Contact forces on a line: energy bounds for ABCD with masses 3 : 2 : 1 : 6

Particles on a continuous line, at zero total momentum, have H = Σpᵢ²/2mᵢ − Σgᵢⱼ δ(xᵢ − xⱼ), with ħ = 1, masses m_A = 3, m_B = 2, m_C = 1 and m_D = 6, and couplings g_AB = 4, g_AC = 3, g_AD = 3, g_BC = 2, g_BD = 0 and g_CD = 2. Bound the bottom E of the spectrum of ABCD, and test its stability.

Bounds given as decimals are rounded outwards (lower ones down, upper ones up), and decimal values of ε down. Percentages come from the printed numbers.

Pairs. If the kinetic energy is shared out as Σaᵢⱼpᵢⱼ², with pᵢⱼ conjugate to xᵢ − xⱼ, each attractive pair contributes at least −g²/4a. With μ the reduced mass, the naive a = 1/(6μ) drops the pairs' overall motion, and Hall and Post's a = (mᵢ + mⱼ)/(2μΣm) does not. Their optimized version also mixes spectators' momenta into each pᵢⱼ (particles are numbered alphabetically). Percentages are gaps to the best upper bound, relative to its size.
The attractive pairs AB, AC, AD, BC and CD get a = (5/36, 2/9, 1/12, 1/4, 7/36) and E ≥ −144/5 − 81/8 − 27 − 4 − 36/7 ≥ −75.07 (124%), or a = (25/144, 2/9, 3/16, 3/16, 49/144) and E ≥ −576/25 − 81/8 − 12 − 16/3 − 144/49 ≥ −53.44 (59%). With p₁₂ = (p₁ − p₂)/2 + (7/38)p₃ + (5/19)p₄, p₁₃ = (p₁ − p₃)/2 + (3/10)(p₂ + p₄), p₁₄ = (p₁ − p₄)/2 + (1/8)p₂, p₂₃ = (p₂ − p₃)/2 + (11/74)p₁ + (4/37)p₄ and p₃₄ = (p₃ − p₄)/2 − (3/10)p₁ − (1/4)p₂, the shares can be a = (0.34292, 0.33273, 0.20799, 0.24648, 0.22504), rounded down, and E ≥ −37.75 (12%).

Orderings. Cut space into the orderings of the particles, and split each contact's g into shares y and y′ for the two orderings that meet there. In one ordering, give the particles numbers u that step up by y from left to right. Completing the squares |∂ᵢΨ + 2mᵢuᵢΨ|², with Σmu shifted to 0, absorbs those shares and leaves the energy ε = −2[Σmu² − (Σmu)²/Σm], so E ≥ min ε. One choice is y = g/2. Another is Barta's, 2mᵢuᵢ = −∂ᵢ ln ψ for ψ = exp(−Σκᵢⱼ|xᵢ − xⱼ|) with κ = μg, and then ε is ψ's local energy. Mirror images are counted together.
Here κ = 24/5 (AB), 9/4 (AC), 6 (AD), 4/3 (BC), 0 (BD) and 12/7 (CD).
ordering | ε for y = g/2 | 2mu from ψ | its ε
ABCD | −395/6 | −261/20, 52/15, 157/84, 54/7 | −38.10
ABDC | −131/6 | −261/20, 52/15, 30/7, 445/84 | −46.96
ACBD | −659/24 | −261/20, −67/84, 92/15, 54/7 | −43.07
ACDB | −659/24 | −261/20, −67/84, 54/7, 92/15 | −43.07
ADBC | −323/24 | −261/20, 30/7, 52/15, 445/84 | −46.96
ADCB | −755/24 | −261/20, 30/7, 221/84, 92/15 | −42.78
BACD | −1667/24 | −92/15, −69/20, 157/84, 54/7 | −18.10
BADC | −369/8 | −92/15, −69/20, 30/7, 445/84 | −26.96
BCAD | −1331/24 | −92/15, −221/84, 21/20, 54/7 | −18.01
BDAC | −177/8 | −92/15, −54/7, 171/20, 445/84 | −40.58
CABD | −803/24 | −445/84, −171/20, 92/15, 54/7 | −40.58
CBAD | −181/3 | −445/84, −52/15, 21/20, 54/7 | −22.18
Halving is limited by BACD, where u = (0, 2, 7/2, 9/2) and E ≥ −2[583/4 − (73/2)²/12] = −1667/24 (107%). Barta's choice is limited by ABDC, and gives E ≥ −46.96 (40%).

Best shares. Maximizing min ε, with y + y′ ≥ g at each contact, is a convex problem, whose solution is rounded here. The last column compares its multipliers with the orderings' probabilities in the best one-term trial state, each rounded so that they add up to 1.
ordering | y | ε | probability
ABCD | 2.38, 0.39, 0.07 | −34.18 | 0.045 / 0.048
ABDC | 2.62, −0.45, 1.93 | −34.26 | 0.097 / 0.085
ACBD | 1.65, 1.61, −0.72 | −34.04 | 0.040 / 0.037
ACDB | 1.66, 0.88, 0.72 | −34.03 | 0.055 / 0.048
ADBC | 2.1, 0.45, 1.63 | −34.09 | 0.104 / 0.089
ADCB | 1.97, 1.12, 0.37 | −34.13 | 0.074 / 0.065
BACD | 1.62, 1.5, 0.04 | −34.09 | 0.062 / 0.082
BADC | 1.38, 1.15, 1.96 | −34.08 | 0.136 / 0.146
BCAD | 0.57, 1.5, 1.03 | −34.33 | 0.069 / 0.085
BDAC | 0.73, 1.85, 1.34 | −34.19 | 0.125 / 0.112
CABD | 1.35, 2.57, −0.73 | −34.04 | 0.091 / 0.086
CBAD | 1.43, 1.43, 0.9 | −34.25 | 0.102 / 0.117
So E ≥ −34.33, and with six decimals in y, E ≥ −34.15 (1.8%, 0.1 s).

Upper bounds. The state exp(−Σ c × gap between neighbours) is continuous if each rate c depends only on the two groups that the gap separates, and an ordering then has weight Π1/c, as does its mirror image.
Barta's ψ has c = 261/20 (A|BCD), 92/15 (B|ACD), 445/84 (C|ABD), 54/7 (D|ABC), 115/12 (AB|CD), 1454/105 (AC|BD) and 1227/140 (AD|BC), and the weighted mean of its unrounded ε gives E ≤ −32.59. Rates (12, 7, 5.1, 9.1, 10, 13, 9.6) give −33.29, and a sum of six such terms gives −33.56 (7.2 s).

Result. The same method bounds the fragments, whose energies are the break-up thresholds. For the whole cluster, −34.15 ≤ E ≤ −33.56. The thresholds obey E(ABD) ≥ −20.04, E(ACD) ≥ −17.68, E(ABC) ≥ −17.47 and E(CD) + E(AB) ≥ −11.32, and the rest are no lower than the last, so ABCD is stable by at least 13.